A one-dimensional complex A₃B₂ with contact forces

The real line holds three bosons A of mass 1 and charge −1 and two bosons B of mass 4 and charge 2. H = Σpᵢ²/2mᵢ + Σgᵢⱼδ(xᵢ − xⱼ) over ten pairs (ħ = 1), with the charges' products g(AA) = 1, g(AB) = −2 and g(BB) = 4. Is A₃B₂ stable, and where is the bottom E of its spectrum?

Decimal bounds are rounded outwards (lower ones down, upper ones up). Percentages come from the printed bounds.

A pair of reduced mass μ has the cusp exp(−κ|x|), with κ = −μg: κ(AA) = −1 × 1/2 = −1/2, κ(AB) = 2 × 4/5 = 8/5 and κ(BB) = −4 × 2 = −8. So AB is bound at −½ × 8/5 × 2 = −8/5.

Hall–Post: the internal kinetic energy is the sum of the pairs' relative ones with weights (mᵢ + mⱼ)/11, and each weight divides that pair's energy. Dropping the AA and BB repulsion leaves E ≥ −6 × (8/5)/(5/11) = −528/25 = −21.1200.

Barta: E is at least the least Hψ/ψ of any positive ψ. The product ψ of the ten cusps cancels every δ, and decays in each gap at the rate a = Σκ of the pairs spanning it. With vᵢ = −∂ᵢ ln ψ/mᵢ, the six orderings up to reflection have
ordering | a | v | Hψ/ψ = −Σ½mv²
AAABB | 11/5, 27/5, 48/5, −16/5 | −11/5, −16/5, −21/5, 16/5, −4/5 | −121/50 − 128/25 − 441/50 − 512/25 − 32/25 = −953/25
AABAB | 11/5, 27/5, −21/5, −16/5 | −11/5, −16/5, 12/5, −1, −4/5 | −121/50 − 128/25 − 288/25 − 1/2 − 32/25 = −521/25
AABBA | 11/5, 27/5, −21/5, 11/5 | −11/5, −16/5, 12/5, −8/5, 11/5 | −121/50 − 128/25 − 288/25 − 128/25 − 121/50 = −133/5
ABAAB | 11/5, −21/5, −21/5, −16/5 | −11/5, 8/5, 0, −1, −4/5 | −121/50 − 128/25 − 1/2 − 32/25 = −233/25
ABABA | 11/5, −21/5, −21/5, 11/5 | −11/5, 8/5, 0, −8/5, 11/5 | −121/50 − 128/25 − 128/25 − 121/50 = −377/25
BAAAB | −16/5, −21/5, −21/5, −16/5 | 4/5, 1, 0, −1, −4/5 | −32/25 − 1/2 − 1/2 − 32/25 = −89/25
The least value, in AAABB, proves E ≥ −953/25 = −38.1200. The rate between AB and A₂B is −21/5, so ψ is not normalizable and is no trial state.

The v need not be a gradient. Squaring ∂ᵢ + mᵢvᵢ proves E ≥ −max Σ½mv² whenever the separation speeds of two neighbours, before and after their exchange, add up to at least −2g: −2 for AA, 4 for AB and −8 for BB. The optimum rounds to this, with v reversed and negated in mirror images.
ordering | v | Σ½mv²
AAABB | −0.71, −1.71, −2.71, 1.28, 0 | 8.66295
AABAB | −1.79, −2.79, −0.08, −0.07, 1.25 | 8.63435
AABBA | −1.42, −2.42, 0.96, −0.54, 2.14 | 8.6526
ABAAB | −2.43, −0.81, 0.48, −0.52, 1.44 | 8.66225
ABABA | −2.66, −0.62, 0, 0.62, 2.66 | 8.6132
BAAAB | −1.38, 1, 0, −1, 1.38 | 8.6176
In AABBA, for instance, AA has 2 × (−1) = −2, AB has 3.38 + 0.62 = 4 with ABABA, BB has 2 × (−1.5) = −3 and BA has 2.68 + 1.32 = 4 with AABAB. Hence E ≥ −8.66295.

For an upper bound, let the rate in a gap depend freely on the two groups that it separates: a = 2 for A–A₂B₂, 2.8 for B–A₃B, 4.7 for A₂–AB₂, 1.8 for AB–A₂B and 8.2 for B₂–A₃.
ordering | probability | v | Σ½mv² | contacts Σga
AAABB | 0.0275 | −2, −2.7, −3.5, 1.35, 0.7 | 16.40 | 2 + 4.7 − 16.4 + 11.2 = 1.5
AABAB | 0.1251 | −2, −2.7, 0.725, −1, 0.7 | 8.176 | 2 − 9.4 − 3.6 − 5.6 = −16.6
AABBA | 0.1752 | −2, −2.7, 0.725, −0.05, 2 | 8.701 | 2 − 9.4 + 7.2 − 4 = −4.2
ABAAB | 0.3268 | −2, 0.05, 0, −1, 0.7 | 3.485 | −4 − 3.6 + 1.8 − 5.6 = −11.4
ABABA | 0.2287 | −2, 0.05, 0, −0.05, 2 | 4.010 | −4 − 3.6 − 3.6 − 4 = −15.2
BAAAB | 0.1167 | −0.7, 1, 0, −1, 0.7 | 2.960 | −5.6 + 1.8 + 1.8 − 5.6 = −7.6
The unrounded entries give E ≤ −5.4612, and sums of 3, 8 and 24 such functions, with identical particles told apart and then symmetrized, give −5.5523, −6.1414 and −6.2943 (4.9 s).

Against E ≤ −6.2943, relative gaps are 236% for Hall–Post, 506% for Barta and 37% for the unrounded v, whose bound is −8.6459 (20 ms). Dropping the AA repulsion lowers that to −11.607. Dropping the BB repulsion lowers that to −10.010.

The same bound on the fragments gives thresholds of at least −6.5414 for A + A₂B₂, at least −4.2142 for AB + A₂B, at least −3.6942 for A₂ + AB₂, at least −3.2581 for B + A₃B and 0 for B₂ + A₃. The upper bound is not below the value for A + A₂B₂, so stability is left open.